Raising a lower bound with many small moment matrices: 8 electrons in 7 orbitals of the triplet [N]=C[NH] with its N1–C bond stretched to 3.10 Å

The triplet CH₂N₂ (SMILES [N]=C[NH], with its heavy atoms numbered from the left), with its N1–C bond stretched from 1.27 to 3.10 Å. It lies in the xy plane. Bond lengths in Å: C–N3 1.30; C–H4 1.10. We keep 8 electrons in 7 localized ROHF/cc-pVDZ orbitals of the triplet, and freeze the other 14. Filled in the mean field: 1 = s(N1), 2 = σ(C–H4), 3 = σ(N1–C). Half filled: 4 = p(N1), 5 = pz(N1). Empty: 6 = σ*(N1–C–N3), 7 = σ*(C–H4).

Let a_p and b_p remove an up and a down electron from orbital p, and E_pq = a_p†a_q + b_p†b_q. Then H = Σ h_pq E_pq + ½ Σ (pq|rs) (E_pq E_rs − δ_qr E_ps) is defined by these rounded integrals, with h_pq = h_qp and (pq|rs) = (qp|rs) = (rs|pq). Any others are set to zero. That can drop small repulsion integrals, apart from their mean field, which we add to h. With that and the rounding, this H is only a model of the active space. Energies are in millihartree.
h11 = −3894, h22 = −2701, h33 = −2851, h44 = −3428, h55 = −3428, h66 = −2700, h77 = −1763, h12 = −8, h13 = −72, h14 = 7, h16 = −54, h17 = 3, h23 = −69, h26 = 14, h27 = −172, h36 = −494, h37 = 116, h47 = 2, h67 = 209
(11|11) = 689, (11|22) = 158, (11|33) = 408, (11|44) = 672, (11|55) = 672, (11|66) = 390, (11|77) = 155, (22|22) = 685, (22|33) = 316, (22|44) = 158, (22|55) = 158, (22|66) = 342, (22|77) = 621, (33|33) = 393, (33|44) = 393, (33|55) = 393, (33|66) = 393, (33|77) = 299, (44|44) = 708, (44|55) = 637, (44|66) = 376, (44|77) = 155, (55|55) = 709, (55|66) = 376, (55|77) = 155, (66|66) = 424, (66|77) = 323, (77|77) = 627
(13|13) = 62, (14|14) = 138, (15|15) = 138, (16|16) = 59, (23|23) = 37, (26|26) = 28, (27|27) = 139, (34|34) = 16, (35|35) = 16, (36|36) = 179, (37|37) = 28, (45|45) = 36, (46|46) = 16, (56|56) = 16, (67|67) = 22
(11|13) = −12, (11|16) = −9, (11|17) = 5, (11|23) = 28, (11|27) = 9, (11|36) = 209, (11|37) = −45, (11|67) = −40, (22|13) = 12, (22|14) = −4, (22|16) = 14, (22|17) = −4, (22|23) = −52, (22|26) = 20, (22|27) = 44, (22|36) = −144, (22|37) = 49, (22|67) = 23, (33|13) = 17, (33|16) = 17, (33|23) = 26, (33|26) = −15, (33|27) = 40, (33|36) = 21, (33|37) = −21, (33|67) = −6, (44|23) = 27, (44|27) = 9, (44|36) = 195, (44|37) = −42, (44|67) = −37, (55|23) = 27, (55|27) = 9, (55|36) = 195, (55|37) = −42, (55|67) = −37, (66|13) = 12, (66|16) = 15, (66|23) = 25, (66|26) = −15, (66|27) = 65, (66|36) = −9, (66|37) = −26, (66|67) = 8, (77|13) = 10, (77|16) = 13, (77|17) = −4, (77|23) = −58, (77|26) = 23, (77|27) = −5, (77|36) = −129, (77|37) = 54, (77|67) = 24
(12|13) = 4, (12|16) = 4, (13|16) = 60, (13|17) = −11, (13|36) = −4, (14|46) = 5, (15|56) = 5, (16|17) = −11, (16|36) = −4, (23|26) = −28, (23|27) = 31, (23|37) = −11, (23|67) = −9, (26|27) = −13, (26|36) = 17, (26|67) = 9, (27|36) = −41, (27|37) = −33, (27|67) = 19, (34|46) = 16, (35|56) = 16, (36|37) = −18, (36|67) = −35, (37|67) = −10

E₀ is the lowest energy of this finite-basis H for 8 electrons with total spin 1. ⟨H⟩ is linear in the moments γ_pq = ⟨E_pq⟩ and Γ(pq|rs) = ⟨E_pq E_rs⟩ − δ_qr γ_ps, the spin-free one- and two-electron reduced density matrices (RDMs). As H is real, we can take the state to be real, with γ_pq = γ_qp and Γ(pq|rs) = Γ(rs|pq) = Γ(qp|sr). Minimizing ⟨H⟩ over all values of the moments that meet a chosen set of necessary conditions is a semidefinite program, and gives a lower bound (the variational 2-RDM method, or bootstrap).

Our operators are the excitations E_pq, the triplet excitations M_pq = √6 b_p†a_q, the singlet pairs S_pq = b_q a_p + b_p a_q, the triplet pairs T_pq = √6 a_q a_p, the hole pairs S† and T†, and c_p = √2 a_p and c†. The square roots only clear fractions. Averaging a state over all directions of its spin leaves γ and Γ unchanged, so we always do so, for trial states too. Then γ and Γ determine the averages of our operators' products, through ⟨a_p†a_q⟩ = γ_pq/2, ⟨a_p†b_r†b_s a_q⟩ = [2Γ(pq|rs) + Γ(ps|rq)]/6 and ⟨a_p†a_r†a_s a_q⟩ = [Γ(pq|rs) − Γ(ps|rq)]/6, and the same with a and b exchanged.

The N-representability conditions that we impose are:
- Sum rules, two for the number of electrons and one for the total spin: Σ γ_pp = 8, Σ_r Γ(pq|rr) = 7γ_pq and Σ Γ(pq|qp) = −20.
- The square O†O has ⟨O†O⟩ ≥ 0 for every real combination O of the operators in a chosen basis, so that their moment matrix ⟨A†B⟩ is positive semidefinite. It has a block for each type of operator, and the constant 1 counts as type E. Complete blocks give the P (S, T), Q (S†, T†) and G (E, M) conditions.

For a cubic operator O, the three-body terms cancel in the anticommutator {O†, O} = O†O + OO†, which we take as its square. So ⟨{O†, O}⟩ ≥ 0 is one more condition on the same moments (Erdahl). Cubic operators in the basis get blocks of their own, with entries ⟨{A†, B}⟩. The blocks Ec and Ma hold the products E_pq c_r (spin 1/2) and M_pq a_r (spin 3/2), and if complete they give the T2 condition. Sc and Ta hold S_pq c_r (spin 1/2) and T_pq a_r (spin 3/2), and give T1. Not all are independent, as S_pq c_r + S_qr c_p + S_rp c_q = 0.

This H is small enough to diagonalize, so we do that first. To make a trial state, we take the main kets of the exact lowest state, and optimize and round their amplitudes. This trial state, which we don't normalize, gives an upper bound. In its kets, pq creates the singlet pair a_p†b_q† + a_q†b_p†, pp creates a_p†b_p†, and a lone p creates a_p†.
ψ = 500|11 22 33 4 5⟩ − 255|11 22 66 4 5⟩ − 141|11 22 35 4 6⟩ + 141|11 22 46 3 5⟩ + 50|11 22 67 4 5⟩ − 40|11 33 77 4 5⟩ − 32|11 22 47 3 5⟩ + 25|11 22 35 4 7⟩ + 25|11 23 66 4 5⟩ + 22|11 24 33 5 6⟩ + 21|11 66 77 4 5⟩ − 19|13 22 66 4 5⟩ − 16|11 22 36 4 5⟩ − 16|11 23 77 4 5⟩ + 15|16 22 33 4 5⟩ − 14|11 22 77 4 5⟩ + 11|11 33 45 2 6⟩ + 11|11 35 77 4 6⟩ − 11|11 46 77 3 5⟩ + 10|11 27 36 4 5⟩ − 10|22 33 66 4 5⟩ − 9|11 24 77 5 6⟩ − 8|11 33 57 4 6⟩ − 7|11 34 77 2 5⟩ + 6|11 37 66 4 5⟩ + 5|11 27 66 4 5⟩ + 5|11 33 45 6 7⟩ − 5|11 33 66 4 5⟩ + 5|11 34 66 2 5⟩ − 5|11 45 77 2 6⟩ − 5|14 22 33 5 6⟩ + 5|15 22 33 4 6⟩ + 5|15 22 66 3 4⟩ − 4|11 26 33 4 5⟩ − 4|14 22 66 3 5⟩ − 3|11 22 45 3 7⟩ + 3|11 23 56 4 7⟩ − 3|11 27 33 4 5⟩ + 3|11 36 77 4 5⟩ + 3|11 45 66 2 3⟩ − 3|11 45 77 2 3⟩ + 3|13 22 67 4 5⟩ + 3|22 33 47 1 5⟩ − 2|11 24 33 5 7⟩ − 2|11 25 37 4 6⟩ − 2|11 27 34 5 6⟩ + 2|11 33 46 5 7⟩ + 2|11 35 66 4 7⟩ + 2|22 33 45 1 7⟩ + 2|22 33 67 4 5⟩ + |13 66 77 4 5⟩ − |15 22 67 3 4⟩ − |16 33 77 4 5⟩
Its energy is U ≈ −15598.898, and its correlation energy, counted from its first ket, is 133. The orbitals hold 2.00, 1.98, 1.44, 1.00, 1.00, 0.54 and 0.04 electrons. By the gap we mean U minus the lower bound, and by a gain or loss a rise or fall of the lower bound. We also use E₀ to judge our progress and decide when to stop.

We start with every linear and quadratic operator in the basis. The bound is then −15604.40.

Small matrices are cheaper than large ones, so instead of enlarging that basis we now choose small sets of operators of one type, and require each set's own moment matrix to be positive semidefinite. Sets may overlap. A step can start a new set, extend one, or merge two, and its cost is the number of new entries below the diagonal. At each step we look for moves that would rule out the current minimizer, and shortlist them by cheap estimates that use ψ. We try each candidate by solving again, and keep the one that gains most for its cost. Those that we show or work through are picked afterwards: the best of each sort of move, and a random sample of the others. Choices are made before rounding, and ties or very near ties are broken arbitrarily. Gains, losses and computed bounds follow from the rounded gaps, so a very small gain or loss shows as zero. Moments, matrix entries, weights and other diagnostics are each rounded from unrounded values, so they can disagree in the last digits, or show as zero when small. Numbers are computed in floating point unless they are called proved. Proved bounds are rounded outwards, and the windows between them come from the printed numbers, as do percentages. By the minimizer we mean the optimal moments, taken near their analytic centre if they aren't unique.

Steps 1 to 8, showing only what we keep:
step | gap | choice | cost | gain
1 | 5.50 | start {M33a6, M43a4, M53a5} | 3 | 1.26
2 | 4.24 | start {S33c5, S35c6, S56c3, S66c5} | 6 | 0.58
3 | 3.66 | start {S34c5, S45c3} | 1 | 0.38
4 | 3.28 | start {S34c6, S66c4} | 1 | 0.22
5 | 3.06 | start {S33c4, S34c6, S46c3, S66c4} | 6 | 0.76
6 | 2.297 | add S35c7 to {S33c5, S35c6, S56c3, S66c5} | 4 | 0.115
7 | 2.182 | add S34c7 to {S33c4, S34c6, S46c3, S66c4} | 4 | 0.103
8 | 2.079 | start {S26c7, S33c2} | 1 | 0.028

Step 9. The gap is 2.051. We try 20 candidates, and show 7.
The off-diagonal moments that lower the minimizer's energy most, relative to ψ, are Γ(16|16) = −0.046 (−0.024 in ψ; coefficient 59 in ⟨H⟩, counting every term with this moment), Γ(36|36) = −0.633 (−0.627 in ψ; coefficient 179 in ⟨H⟩) and Γ(26|26) = −0.048 (−0.013 in ψ; coefficient 28 in ⟨H⟩).
The minimizer has Γ(25|52) = −0.9991 (−0.987 in ψ; coefficient 0 in ⟨H⟩), γ22 = 1.9791, Γ(22|22) = 1.9741 and Γ(22|55) = 1.979. For O = E25c2 + 0.5 E22c5,
⟨{O†, O}⟩ = [2γ22 − Γ(22|22) + Γ(22|55) + 2Γ(25|52)] + 0.25[2γ22 + 2Γ(22|22)] − [γ22 + Γ(22|22)] = 1.9649 + 1.9766 − 3.9532 = −0.0117, against 0.015 in ψ.
candidate | a violated O | ⟨{O†, O}⟩ | in ψ | cost | gain
add S15c6 to {S33c5, S35c6, S35c7, S56c3, S66c5} | S35c6 − 0.8 S56c3 + 0.36 S33c5 − 0.3 S66c5 − 0.15 S35c7 − 0.1 S15c6 | −0.0070 | 0.027 | 5 | 0.046
add S14c6 to {S33c4, S34c6, S34c7, S46c3, S66c4} | S34c6 − 0.8 S46c3 + 0.36 S33c4 − 0.3 S66c4 − 0.15 S34c7 − 0.1 S14c6 | −0.0070 | 0.027 | 5 | 0.045
start {E22c5, E25c2} | E25c2 + 0.5 E22c5 | −0.012 | 0.015 | 1 | 0.013
start {M22a3, M32a6} | M22a3 + 0.03 M32a6 | −0.0077 | 0.0080 | 1 | 0.006
start {M22a3, M62a3} | M22a3 + 0.02 M62a3 | −0.0076 | 0.0079 | 1 | 0.006
start {S25c6, S25c7} | S25c7 + 0.2 S25c6 | −0.011 | 0.014 | 1 | 0.012
start {S34c6, S44c3} | S44c3 + 0.1 S34c6 | −0.0052 | 0.0038 | 1 | 0.000
We start {E22c5, E25c2}.

The dual solution is a certificate: it writes ⟨H⟩ as the bound plus nonnegative terms, such as weighted squares. A term's slack is its value in ψ, so the slacks add up to the gap and show where the bound, or ψ, falls short. In a tight certificate, an operator's square can therefore have a large weight only if the operator nearly annihilates ψ. A certificate's split into squares isn't unique, so squares that we quote in different places can come from different splits.

Step 10. The gap is 2.038. We try 20 candidates, and show 8.
Slack in each block or other part of the certificate, leaving out any that rounds to zero: E 0.65, M 0.39, S 0.10, S† 0.42, T 0.03, T† 0.02, Ec 0.02, Sc 0.41.
The minimizer has Γ(24|42) = −0.998 (−0.987 in ψ; coefficient 0 in ⟨H⟩). For A = E42c7 and B = E42c6,
⟨{A†, A}⟩ = 2γ44 + Γ(22|77) + 2Γ(24|42) − Γ(44|77) = 0.013
⟨{A†, B}⟩ = Γ(22|67) − Γ(44|67) = −0.105, ⟨{B†, B}⟩ = 2γ44 + Γ(22|66) + 2Γ(24|42) − Γ(44|66) = 0.51
So O = A + 0.2B has ⟨{O†, O}⟩ = −0.0086, against 0.014 in ψ.
candidate | a violated O | ⟨{O†, O}⟩ | in ψ | cost | gain
add S15c6 to {S33c5, S35c6, S35c7, S56c3, S66c5} | S35c6 − 0.8 S56c3 + 0.36 S33c5 − 0.3 S66c5 − 0.15 S35c7 − 0.1 S15c6 | −0.0072 | 0.027 | 5 | 0.047
add S56c1 to {S33c5, S35c6, S35c7, S56c3, S66c5} | S35c6 − S56c3 + 0.4 S33c5 − 0.35 S66c5 − 0.16 S35c7 + 0.1 S56c1 | −0.0069 | 0.034 | 5 | 0.035
add S24c7 to {S33c4, S34c6, S34c7, S46c3, S66c4} | S24c7 − 0.8 S34c6 + 0.7 S46c3 − 0.3 S33c4 + 0.27 S66c4 | −0.017 | 0.038 | 5 | 0.042
start {E42c6, E42c7} | E42c7 + 0.2 E42c6 | −0.0086 | 0.014 | 1 | 0.006
start {S27c6, S33c2, S67c2, S77c2} | S67c2 − 0.7 S27c6 − 0.7 S77c2 − 0.15 S33c2 | −0.026 | 0.0085 | 6 | 0.032
start {S35c2, S57c2} | S57c2 − 0.1 S35c2 | −0.0065 | 0.011 | 1 | 0.004
start {S37c2, S55c2} | S55c2 + 0.3 S37c2 | −0.0062 | 0.00044 | 1 | 0.002
start {T23a6, T23a7, T26a7} | T26a7 − 0.8 T23a7 − 0.2 T23a6 | −0.011 | 0.0022 | 3 | 0.037
We start {T23a6, T23a7, T26a7}.

Step 11. The gap is 2.001. We try 24 candidates, and show 5.
Terms with most slack, taking at most one from each block: the square of E22 + E77 − 0.54 E36 − 3.26 + … with weight 430 has 0.27; the square of M16 − 0.74 M13 + 0.34 M77 + 0.27 M22 + … with weight 42 has 0.27; the square of S34c6 − 0.99 S46c3 + 0.4 S33c4 − 0.35 S66c4 + … with weight 5.1 has 0.20.
The minimizer has Γ(24|42) = −0.998 (−0.987 in ψ; coefficient 0 in ⟨H⟩) and γ33 = 1.458 (1.444 in ψ). For A = S24c7, B = S34c6, C = S33c4 and D = S66c4,
⟨{A†, A}⟩ = 4 − 2γ22 − 2γ44 − 2γ77 + 2Γ(22|44) + Γ(22|77) + 2Γ(24|42) + Γ(44|77) = 0.0107
⟨{A†, B}⟩ = Γ(23|76) = 0.0176, ⟨{B†, B}⟩ = 4 − 2γ33 − 2γ44 − 2γ66 + 2Γ(33|44) + Γ(33|66) + 2Γ(34|43) + Γ(44|66) = 0.3841
⟨{A†, C}⟩ = −2Γ(23|73) = 0.005, ⟨{B†, C}⟩ = 2γ36 − 2Γ(33|36) + 2Γ(34|46) = −1.025, ⟨{C†, C}⟩ = 8 − 8γ33 − 4γ44 + 4Γ(33|33) + 4Γ(33|44) = 3.20
⟨{A†, D}⟩ = −2Γ(26|76) = 0.000, ⟨{B†, D}⟩ = 2γ36 − 2Γ(34|46) − 2Γ(36|44) − 2Γ(36|66) = 1.027, ⟨{C†, D}⟩ = 4Γ(36|36) = −2.53, ⟨{D†, D}⟩ = 8 − 4γ44 − 8γ66 + 4Γ(44|66) + 4Γ(66|66) = 3.22
So O = A − 0.8B − 0.15C + 0.14D has ⟨{O†, O}⟩ = −0.0078, against 0.027 in ψ.
candidate | a violated O | ⟨{O†, O}⟩ | in ψ | cost | gain
add S56c1 to {S33c5, S35c6, S35c7, S56c3, S66c5} | S35c6 − S56c3 + 0.4 S33c5 − 0.35 S66c5 − 0.2 S35c7 + 0.1 S56c1 | −0.0059 | 0.033 | 5 | 0.035
add S24c7 to {S33c4, S34c6, S34c7, S46c3, S66c4} | S24c7 − 0.8 S34c6 + 0.6 S46c3 − 0.3 S33c4 + 0.26 S66c4 | −0.015 | 0.039 | 5 | 0.050
add S47c1 to {S33c4, S34c6, S34c7, S46c3, S66c4} | S46c3 − 0.9 S34c6 + 0.5 S47c1 − 0.4 S33c4 + 0.33 S66c4 + 0.1 S34c7 | −0.0077 | 0.039 | 5 | 0.038
start {S24c6, S24c7} | S24c7 + 0.2 S24c6 | −0.010 | 0.014 | 1 | 0.008
start {S33c2, S67c2, S77c2} | S67c2 − 0.4 S77c2 − 0.1 S33c2 | −0.012 | 0.0041 | 3 | 0.021
We add S24c7 to {S33c4, S34c6, S34c7, S46c3, S66c4}.

Step 12. The gap is 1.951. We try 22 candidates, and show 4.
candidate | a violated O | ⟨{O†, O}⟩ | in ψ | cost | gain
add S25c6 to {S33c5, S35c6, S35c7, S56c3, S66c5} | S35c6 − 0.7 S56c3 + 0.33 S33c5 − 0.3 S66c5 + 0.2 S25c6 − 0.1 S35c7 | −0.025 | 0.040 | 5 | 0.049
add S56c1 to {S33c5, S35c6, S35c7, S56c3, S66c5} | S35c6 − S56c3 + 0.4 S33c5 − 0.35 S66c5 − 0.16 S35c7 + 0.1 S56c1 | −0.0070 | 0.034 | 5 | 0.036
add S14c6 to {S24c7, S33c4, S34c6, S34c7, S46c3, S66c4} | S34c6 − 0.8 S46c3 + 0.36 S33c4 − 0.3 S66c4 − 0.16 S34c7 − 0.13 S14c6 | −0.0059 | 0.028 | 6 | 0.049
start {S56c2, S57c2} | S57c2 + 0.1 S56c2 | −0.0072 | 0.016 | 1 | 0.009
We add S25c6 to {S33c5, S35c6, S35c7, S56c3, S66c5}.

Step 13. The gap is 1.902. We try 26 candidates, and show 7.
The minimizer has Γ(22|66) = 1.043 (1.065 in ψ). For A = S67c2, B = S26c7 and C = S33c2,
⟨{A†, A}⟩ = 4 − 2γ22 − 2γ66 − 2γ77 + Γ(22|66) + Γ(22|77) + 2Γ(66|77) + 2Γ(67|76) = 0.0383
⟨{A†, B}⟩ = −2 + γ22 + γ66 + γ77 − Γ(22|66) − Γ(26|62) + Γ(27|72) − Γ(66|77) − Γ(67|76) = −0.0167, ⟨{B†, B}⟩ = 4 − 2γ22 − 2γ66 − 2γ77 + 2Γ(22|66) + Γ(22|77) + 2Γ(26|62) + Γ(66|77) = 0.010
⟨{A†, C}⟩ = 4Γ(36|37) = 0.447, ⟨{B†, C}⟩ = −2Γ(36|37) = −0.224, ⟨{C†, C}⟩ = 8 − 4γ22 − 8γ33 + 4Γ(22|33) + 4Γ(33|33) = 4.98
So O = A − 0.8B − 0.12C has ⟨{O†, O}⟩ = −0.0072, against 0.010 in ψ.
candidate | a violated O | ⟨{O†, O}⟩ | in ψ | cost | gain
add S44c5 to {S34c5, S45c3} | S45c3 − 0.8 S44c5 | −0.0086 | 0.00009 | 2 | 0.000
add S23c7 to {S26c7, S33c2} | S26c7 − 0.2 S23c7 + 0.04 S33c2 | −0.0015 | 0.0019 | 2 | 0.008
add S37c2 to {S26c7, S33c2} | S26c7 + 0.6 S37c2 + 0.04 S33c2 | −0.0026 | 0.0012 | 2 | 0.010
add S67c2 to {S26c7, S33c2} | S67c2 − 0.8 S26c7 − 0.12 S33c2 | −0.0072 | 0.010 | 2 | 0.012
add S15c6 to {S25c6, S33c5, S35c6, S35c7, S56c3, S66c5} | S35c6 − 0.8 S56c3 + 0.36 S33c5 − 0.3 S66c5 − 0.15 S35c7 − 0.13 S15c6 | −0.0047 | 0.028 | 6 | 0.049
add S15c7 to {S25c6, S33c5, S35c6, S35c7, S56c3, S66c5} | S35c6 − 0.9 S56c3 + 0.4 S15c7 + 0.38 S33c5 − 0.34 S66c5 − 0.16 S35c7 | −0.0016 | 0.032 | 6 | 0.026
start {E56c2, E57c2} | E57c2 + 0.2 E56c2 | −0.0057 | 0.010 | 1 | 0.003
We add S15c6 to {S25c6, S33c5, S35c6, S35c7, S56c3, S66c5}.

Step 14. The gap is 1.853. We try 25 candidates, and show 7.
The minimizer has Γ(57|75) = −0.024 (−0.014 in ψ; coefficient 0 in ⟨H⟩). For A = S57c2 and B = S56c2,
⟨{A†, A}⟩ = 4 − 2γ22 − 2γ55 − 2γ77 + Γ(22|55) + Γ(22|77) + 2Γ(55|77) + 2Γ(57|75) = 0.0203
⟨{A†, B}⟩ = −2γ67 + Γ(22|67) + 2Γ(55|67) + 2Γ(56|75) = −0.143, ⟨{B†, B}⟩ = 4 − 2γ22 − 2γ55 − 2γ66 + Γ(22|55) + Γ(22|66) + 2Γ(55|66) + 2Γ(56|65) = 0.78
So O = A + 0.2B has ⟨{O†, O}⟩ = −0.0057, against 0.010 in ψ.
candidate | a violated O | ⟨{O†, O}⟩ | in ψ | cost | gain
add S33c7 to {S26c7, S33c2} | S26c7 + 0.04 S33c2 − 0.04 S33c7 | −0.0016 | 0.0018 | 2 | 0.010
add S67c2 to {S26c7, S33c2} | S67c2 − 0.8 S26c7 − 0.12 S33c2 | −0.0073 | 0.010 | 2 | 0.013
add S14c6 to {S24c7, S33c4, S34c6, S34c7, S46c3, S66c4} | S34c6 − 0.9 S46c3 + 0.38 S33c4 − 0.34 S66c4 − 0.15 S34c7 − 0.1 S14c6 | −0.0046 | 0.030 | 6 | 0.045
start {E54c3, E54c4} | E54c4 + 0.9 E54c3 | −0.0060 | 0.00007 | 1 | 0.000
start {E64c4, E65c5} | E65c5 − 0.9 E64c4 | −0.0024 | 0 | 1 | 0.013
start {S56c2, S57c2} | S57c2 + 0.2 S56c2 | −0.0057 | 0.010 | 1 | 0.003
start {S56c2, S57c2, S57c3} | S57c2 + 0.2 S56c2 − 0.1 S57c3 | −0.010 | 0.0057 | 3 | 0.006
We start {E64c4, E65c5}.

Step 15. The gap is 1.840. We try 23 candidates, and show 7.
The minimizer has Γ(22|66) = 1.042 (1.065 in ψ). For A = S26c7, B = S33c2 and C = S33c7,
⟨{A†, A}⟩ = 4 − 2γ22 − 2γ66 − 2γ77 + 2Γ(22|66) + Γ(22|77) + 2Γ(26|62) + Γ(66|77) = 0.0101
⟨{A†, B}⟩ = −2Γ(36|37) = −0.224, ⟨{B†, B}⟩ = 8 − 4γ22 − 8γ33 + 4Γ(22|33) + 4Γ(33|33) = 4.97
⟨{A†, C}⟩ = 4Γ(23|63) = 0.046, ⟨{B†, C}⟩ = −4γ27 + 4Γ(27|33) = 0.00, ⟨{C†, C}⟩ = 8 − 8γ33 − 4γ77 + 4Γ(33|33) + 4Γ(33|77) = 1.36
So O = A + 0.05B − 0.03C has ⟨{O†, O}⟩ = −0.0014, against 0.0013 in ψ.
candidate | a violated O | ⟨{O†, O}⟩ | in ψ | cost | gain
add S33c7 to {S26c7, S33c2} | S26c7 + 0.05 S33c2 − 0.03 S33c7 | −0.0014 | 0.0013 | 2 | 0.008
add S14c6 to {S24c7, S33c4, S34c6, S34c7, S46c3, S66c4} | S34c6 − 0.9 S46c3 + 0.38 S33c4 − 0.34 S66c4 − 0.16 S34c7 − 0.1 S14c6 | −0.0044 | 0.030 | 6 | 0.043
add S27c4 to {S24c7, S33c4, S34c6, S34c7, S46c3, S66c4} | S46c3 + 0.7 S24c7 + 0.7 S27c4 − 0.2 S33c4 + 0.2 S66c4 | −0.0052 | 0.020 | 6 | 0.023
add S47c2 to {S24c7, S33c4, S34c6, S34c7, S46c3, S66c4} | S46c3 − 0.8 S47c2 − 0.2 S33c4 + 0.2 S66c4 | −0.0059 | 0.023 | 6 | 0.023
start {E52c6, E52c7, E53c7} | E52c7 + 0.2 E52c6 − 0.1 E53c7 | −0.010 | 0.0044 | 3 | 0.005
start {E56c2, E57c2} | E57c2 + 0.2 E56c2 | −0.0063 | 0.010 | 1 | 0.002
start {S44c5, S45c6} | S45c6 − 0.8 S44c5 | −0.0050 | 0.00009 | 1 | 0.000
We add S14c6 to {S24c7, S33c4, S34c6, S34c7, S46c3, S66c4}.

Step 16. The gap is 1.797. We try 23 candidates, and show 5.
candidate | a violated O | ⟨{O†, O}⟩ | in ψ | cost | gain
add S23c7 to {S26c7, S33c2} | S26c7 − 0.2 S23c7 + 0.04 S33c2 | −0.0013 | 0.0019 | 2 | 0.007
add S27c6 to {S26c7, S33c2} | S26c7 + 0.5 S27c6 + 0.07 S33c2 | −0.0023 | 0.0023 | 2 | 0.012
add S27c4 to {S14c6, S24c7, S33c4, S34c6, S34c7, S46c3, S66c4} | S46c3 + 0.8 S27c4 + 0.7 S24c7 − 0.2 S33c4 + 0.2 S66c4 | −0.0059 | 0.021 | 7 | 0.025
start {E56c2, E57c2} | E57c2 + 0.2 E56c2 | −0.0064 | 0.010 | 1 | 0.003
start {S55c2, S55c3} | S55c3 − 0.6 S55c2 | −0.0046 | 0 | 1 | 0.001
We add S27c6 to {S26c7, S33c2}.

Step 17. The gap is 1.785. We try 22 candidates, and show 5.
The minimizer has Γ(47|74) = −0.027 (−0.014 in ψ; coefficient 0 in ⟨H⟩). For A = E47c2 and B = E46c2,
⟨{A†, A}⟩ = 2γ44 − Γ(22|44) + Γ(22|77) + 2Γ(47|74) = 0.0150
⟨{A†, B}⟩ = Γ(22|67) + 2Γ(46|74) = −0.123, ⟨{B†, B}⟩ = 2γ44 − Γ(22|44) + Γ(22|66) + 2Γ(46|64) = 0.78
So O = A + 0.16B has ⟨{O†, O}⟩ = −0.0044, against 0.010 in ψ.
candidate | a violated O | ⟨{O†, O}⟩ | in ψ | cost | gain
add S27c4 to {S14c6, S24c7, S33c4, S34c6, S34c7, S46c3, S66c4} | S46c3 + 0.8 S27c4 + 0.7 S24c7 − 0.2 S33c4 + 0.2 S66c4 | −0.0054 | 0.021 | 7 | 0.023
add S23c7 to {S26c7, S27c6, S33c2} | S26c7 − 0.3 S23c7 + 0.04 S33c2 | −0.0015 | 0.0020 | 3 | 0.013
start {E46c2, E47c2} | E47c2 + 0.16 E46c2 | −0.0044 | 0.010 | 1 | 0.002
start {E56c2, E57c2} | E57c2 + 0.2 E56c2 | −0.0061 | 0.010 | 1 | 0.003
start {S55c2, S55c3} | S55c3 − 0.6 S55c2 | −0.0035 | 0 | 1 | 0.000
We add S23c7 to {S26c7, S27c6, S33c2}.

Step 18, showing only what we keep:
step | gap | choice | cost | gain
18 | 1.772 | add S26c3 to {S23c7, S26c7, S27c6, S33c2} | 4 | 0.017

We stop here, because our limited search finds no candidate that gains much for its cost, though a wider one might. We end with 9 sets and 62 entries, for which the bound is −15600.653 and the gap is 1.755:
set | loss if removed
E22c5, E25c2 | 0.001
E64c4, E65c5 | 0.010
M33a6, M43a4, M53a5 | 0.000
S34c5, S45c3 | 0.004
S34c6, S66c4 | 0.000
S15c6, S25c6, S33c5, S35c6, S35c7, S56c3, S66c5 | 1.165
S14c6, S24c7, S33c4, S34c6, S34c7, S46c3, S66c4 | 0.925
S23c7, S26c3, S26c7, S27c6, S33c2 | 0.078
T23a6, T23a7, T26a7 | 0.077
Merging all the sets of each type would take 222 entries and leave a gap of 1.752.

Completing every cubic block would leave a gap of 0.288.

The sum-of-squares certificate for the conditions that we chose, rounded to rational numbers and verified in exact arithmetic, proves E₀ ≥ −15600.653. These are some of its main squares:
weight | operator | slack
522 | E77 + 0.97 E22 + 0.38 E66 − 2.89 + … | 0.23
405 | E27 + 0.2 E66 − 0.2 E36 − 0.47 + … | 0.12
49 | E36 − 0.71 E66 − 0.56 E33 + 2.28 + … | 0.10
5.1 | S34c6 − S46c3 − 0.46 S24c7 + 0.39 S33c4 + … | 0.17
5.0 | S56c3 − 0.99 S35c6 − 0.4 S33c5 + 0.37 S66c5 + … | 0.16
0.46 | E25c2 + 0.5 E22c5 | 0.01
To see why S34c6 and S33c4 go together, note that S34c6|11 22 35 4 6⟩ = 0.5 S33c4|11 22 33 4 5⟩ and S34c6|11 22 46 3 5⟩ = −0.5 S33c4|11 22 33 4 5⟩. In ψ, |11 22 35 4 6⟩, |11 22 46 3 5⟩ and |11 22 33 4 5⟩ have amplitudes −141, 141 and 500, so they cancel in S34c6 + 0.28 S33c4. Its square averages to 0.069 in ψ, against 0.38 for S34c6 alone.
Note that S56c3|11 22 35 4 6⟩ = −0.5 S33c5|11 22 33 4 5⟩ and S56c3|11 22 46 3 5⟩ = 0.5 S33c5|11 22 33 4 5⟩. In ψ, |11 22 35 4 6⟩, |11 22 46 3 5⟩ and |11 22 33 4 5⟩ have amplitudes −141, 141 and 500, so they cancel in S56c3 − 0.28 S33c5. Its square averages to 0.085 in ψ, against 0.47 for S56c3 alone.
Note that E25c2|11 22 33 4 5⟩ = −0.5 E22c5|11 22 33 4 5⟩. So this ket of ψ is annihilated by E25c2 + 0.5 E22c5. Its square averages to 0.015 in ψ, against 2.0 for E25c2 alone.

With the trial state, we have proved −15600.653 ≤ E₀ ≤ −15598.897, a window of 1.756, or 1.3% of ψ's correlation energy. Our earlier diagonalization gave E₀ ≈ −15599.030, so the lower bound is off by 1.623 and the upper by 0.133.